A sum of squares for spinless fermions on a sawtooth ring of three triangles

The c are fermion operators, and n = c†c. There are N particles. Enclose the lowest eigenvalue E₀ of
  (a) H = 4n₁n₂ + n₁n₃ + n₁n₅ + 4n₁n₆ + 4n₂n₃ + 4n₃n₄ + n₃n₅ + 4n₄n₅ + 4n₅n₆ − (c†₁c₂ − 2c†₁c₃ − 2c†₁c₅ + c†₁c₆ + c†₂c₃ + c†₃c₄ − 2c†₃c₅ + c†₄c₅ + c†₅c₆ + h.c.); N = 2
  (b) H = −n₁n₂ + 2n₁n₃ + 2n₁n₅ + 2n₁n₆ + 2n₂n₃ − n₃n₄ + 2n₃n₅ + 2n₄n₅ − n₅n₆ − (c†₁c₂ − c†₁c₃ − c†₁c₅ + c†₁c₆ + c†₂c₃ + c†₃c₄ − c†₃c₅ + c†₄c₅ + c†₅c₆ + h.c.); N = 2

Bounds are rounded outwards (lower ones down, upper ones up). Unless stated otherwise, percentages come from the rounded numbers as printed.

(a) The aim is to write the energy as a constant plus squares A†A, whose means cannot be negative. H is unchanged by complex conjugation and the site permutations (1 3 5)(2 4 6) and (1 3)(4 6). Average the ground state over the group that these generate, and write ≃ between operators that then have equal means. Then H ≃ −12c†₁c₂ + 12c†₁c₃ + 24n₁n₂ + 3n₁n₃. Take
  A₁ = n₃c₁ + n₃c₅
    A₁†A₁ = n₁n₃ + n₃n₅ + (n₃c†₁c₅ + h.c.) ≃ 2n₁n₃ + 2n₁c†₃c₅
  A₂ = 5c†₂ + 5c†₃ − 6c†₅ − 5n₁c†₂ − 3n₁c†₃ + 6n₁c†₅ − 2n₅c†₃
    A₂†A₂ = 86 − 82n₁ − 25n₂ − 25n₃ − 52n₅ + 25n₁n₂ + 21n₁n₃ + 48n₁n₅ + 16n₃n₅ − 12n₁n₃n₅ − (25c†₂c₃ − 30c†₂c₅ − 18c†₃c₅ − 25n₁c†₂c₃ + 30n₁c†₂c₅ + 18n₁c†₃c₅ − 10n₅c†₂c₃ + 10n₁n₅c†₂c₃ + h.c.) ≃ 86 − 159n₁ − 25n₂ − 50c†₁c₂ + 36c†₁c₃ + 60c†₁c₄ + 25n₁n₂ + 85n₁n₃ + 50n₁c†₂c₃ − 60n₁c†₂c₅ − 36n₁c†₃c₅ + 20n₅c†₁c₂ − 12n₁n₃n₅ − 20n₁n₅c†₂c₃
  A₃ = n₂ − c†₂c₃ + 5n₁n₂
    A₃†A₃ = n₂ + n₃ + 35n₁n₂ − n₂n₃ − (c†₂c₃ + 5n₁c†₂c₃ + h.c.) ≃ n₁ + n₂ − 2c†₁c₂ + 34n₁n₂ − 10n₁c†₂c₃
  A₄ = 6n₅ + 7c†₅c₁ + 3c†₅c₃ − 5c†₅c₆ − n₁n₃ + n₃n₅
    A₄†A₄ = 49n₁ + 9n₃ + 36n₅ + 25n₆ + n₁n₃ − 49n₁n₅ + 4n₃n₅ − 25n₅n₆ − 14n₁n₃n₅ + (21c†₁c₃ + 42c†₁c₅ − 35c†₁c₆ + 18c†₃c₅ − 15c†₃c₆ − 30c†₅c₆ + 7n₃c†₁c₅ − 5n₃c†₅c₆ − 21n₅c†₁c₃ + 35n₅c†₁c₆ + 15n₅c†₃c₆ + 5n₁n₃c†₅c₆ + h.c.) ≃ 94n₁ + 25n₂ − 130c†₁c₂ + 162c†₁c₃ − 30c†₁c₄ − 25n₁n₂ − 44n₁n₃ + 70n₁c†₂c₃ + 30n₁c†₂c₅ − 28n₁c†₃c₅ − 10n₅c†₁c₂ − 14n₁n₃n₅ + 10n₁n₅c†₂c₃
  (Σn − 2) ≃ −2 + 3n₁ + 3n₂, whose mean is 0
Let W = 46A₁†A₁ + A₂†A₂ + 19A₃†A₃ + 2A₄†A₄ − 16(Σn − 2), and compare it with the energy term by term:
operator | coefficient in W | in 30H
c†₁c₂ | −50 + 19·(−2) + 2·(−130) = −348 | −360
c†₁c₃ | 36 + 2·162 = 360 | 360
n₁n₂ | 25 + 19·34 + 2·(−25) = 621 | 720
n₁n₃ | 46·2 + 85 + 2·(−44) = 89 | 90
n₁c†₃c₅ | 46·2 − 36 + 2·(−28) = 0 | 0
n₂ | −25 + 19 + 2·25 − 16·3 = −4 | 0
n₁ | −159 + 19 + 2·94 − 16·3 = 0 | 0
n₁c†₂c₃ | 50 + 19·(−10) + 2·70 = 0 | 0
c†₁c₄ | 60 + 2·(−30) = 0 | 0
n₁c†₂c₅ | −60 + 2·30 = 0 | 0
n₅c†₁c₂ | 20 + 2·(−10) = 0 | 0
n₁n₅c†₂c₃ | −20 + 2·10 = 0 | 0
n₁n₃n₅ | −12 + 2·(−14) = −40 | 0
1 | 86 − 16·(−2) = 118 | 0
So 30H ≃ W − 118 + 4n₂ − 12c†₁c₂ + 99n₁n₂ + n₁n₃ + 40n₁n₃n₅. As ⟨W⟩ ≥ 0 and products of n's have means in [0, 1] and the other terms in [−½, ½], E₀ ≥ (−118 − 6)/30 = −62/15 ≥ −4.1334.

For an upper bound, take the state (unnormalized; a ket lists its sites' occupations, and its own creation operators stand in the order of those sites):
  |110000⟩ + 5|101000⟩ − 5|100010⟩ − |100001⟩ + |011000⟩ + |010100⟩ − |010001⟩ + |001100⟩ + 5|001010⟩ + |000110⟩ + |000101⟩ + |000011⟩ on sites 1, 2, 3, 4, 5 and 6, with ⟨c†₁c₂⟩ = ⟨c†₁c₆⟩ = ⟨c†₂c₃⟩ = ⟨c†₃c₄⟩ = ⟨c†₄c₅⟩ = ⟨c†₅c₆⟩ = 1/14, ⟨c†₁c₃⟩ = ⟨c†₁c₅⟩ = ⟨c†₃c₅⟩ = −13/42, ⟨n₁n₂⟩ = ⟨n₁n₆⟩ = ⟨n₂n₃⟩ = ⟨n₃n₄⟩ = ⟨n₄n₅⟩ = ⟨n₅n₆⟩ = 1/84, ⟨n₁n₃⟩ = ⟨n₁n₅⟩ = ⟨n₃n₅⟩ = 25/84
This gives −12·(1/14) + 12·(−13/42) = −32/7 from the hopping and 24·(1/84) + 3·(25/84) = 33/28 from the interaction. So ⟨H⟩ = −95/28 ≤ −3.3928.

Hence −4.1334 ≤ E₀ ≤ −3.3928, a gap of 16% of the energy that the trial state gains by hopping (4.571). Numerically (uncertified) E₀ ≈ −3.4142, so the lower bound has 97% of the slack. Of the unrounded lower bound's slack in the ground state, in shares rounded to add up, the squares in turn hold 0%, 24%, 30%, 14%, and the leftover terms 32%.

(b) H is unchanged by complex conjugation and the site permutation (1 3 5)(2 4 6). Average the ground state over the group that these generate, and write ≃ between operators that then have equal means. Then H ≃ −6c†₁c₂ + 6c†₁c₃ − 6c†₁c₆ − 3n₁n₂ + 6n₁n₃ + 6n₁n₆. Take
  A₁ = 2n₁c₂ − 3n₁c₃ + 2n₂c₁ + 6n₂c₃
    A₁†A₁ = 8n₁n₂ + 9n₁n₃ + 36n₂n₃ − 36n₁n₂n₃ − (6n₁c†₂c₃ − 12n₂c†₁c₃ + h.c.) ≃ 8n₁n₂ + 9n₁n₃ + 36n₁n₆ − 12n₁c†₂c₃ + 24n₂c†₁c₃ − 36n₁n₂n₃
  A₂ = 3 − 2n₁ − 2n₃ − 2n₅ (a G condition, as squares of one-body operators are called)
    A₂² = 9 − 8n₁ − 8n₃ − 8n₅ + 8n₁n₃ + 8n₁n₅ + 8n₃n₅ ≃ 9 − 24n₁ + 24n₁n₃
  A₃ = 2n₆ − 2c†₆c₁ − 2c†₆c₅ − n₅n₆
    A₃†A₃ = 4n₁ + 4n₅ + 4n₆ − 4n₁n₆ − 7n₅n₆ + (4c†₁c₅ − 4c†₁c₆ − 4c†₅c₆ + 2n₅c†₁c₆ − 4n₆c†₁c₅ + h.c.) ≃ 8n₁ + 4n₂ − 8c†₁c₂ + 8c†₁c₃ − 8c†₁c₆ − 7n₁n₂ − 4n₁n₆ + 4n₁c†₂c₃ − 8n₂c†₁c₃
  (Σn − 2) ≃ −2 + 3n₁ + 3n₂, whose mean is 0
Let W = 2A₁†A₁ + A₂² + 6A₃†A₃ − 8(Σn − 2):
operator | in W | in 8H
c†₁c₂ | 6·(−8) = −48 | −48
c†₁c₃ | 6·8 = 48 | 48
c†₁c₆ | 6·(−8) = −48 | −48
n₁n₂ | 2·8 + 6·(−7) = −26 | −24
n₁n₃ | 2·9 + 24 = 42 | 48
n₁n₆ | 2·36 + 6·(−4) = 48 | 48
n₂c†₁c₃ | 2·24 + 6·(−8) = 0 | 0
n₁c†₂c₃ | 2·(−12) + 6·4 = 0 | 0
n₁n₂n₃ | 2·(−36) = −72 | 0
n₁ | −24 + 6·8 − 8·3 = 0 | 0
n₂ | 6·4 − 8·3 = 0 | 0
1 | 9 − 8·(−2) = 25 | 0
So 8H ≃ W − 25 + 2n₁n₂ + 6n₁n₃ + 72n₁n₂n₃. Thus E₀ ≥ −25/8 = −3.125.

For an upper bound, take the state:
  2|110000⟩ + |101000⟩ − |100010⟩ − |100001⟩ + |011000⟩ + |010100⟩ − |010001⟩ + 2|001100⟩ + |001010⟩ + |000110⟩ + |000101⟩ + 2|000011⟩ on sites 1, 2, 3, 4, 5 and 6, with ⟨c†₁c₂⟩ = ⟨c†₃c₄⟩ = ⟨c†₅c₆⟩ = 2/21, ⟨c†₁c₃⟩ = ⟨c†₁c₅⟩ = ⟨c†₃c₅⟩ = −1/7, ⟨c†₁c₆⟩ = ⟨c†₂c₃⟩ = ⟨c†₄c₅⟩ = ⟨n₁n₂⟩ = ⟨n₃n₄⟩ = ⟨n₅n₆⟩ = 4/21, ⟨n₁n₃⟩ = ⟨n₁n₅⟩ = ⟨n₁n₆⟩ = ⟨n₂n₃⟩ = ⟨n₃n₅⟩ = ⟨n₄n₅⟩ = 1/21
This gives −6·(2/21) + 6·(−1/7) − 6·(4/21) = −18/7 from the hopping and −3·(4/21) + 12·(1/21) = 0 from the interaction. So ⟨H⟩ = −18/7 ≤ −2.5714.

Hence −3.125 ≤ E₀ ≤ −2.5714, a gap of 22% of the energy that the trial state gains by hopping (2.571). Numerically E₀ ≈ −2.6622, so the lower bound has 84% of the slack. The squares hold 3%, 61%, 17%, and the leftover terms 19%.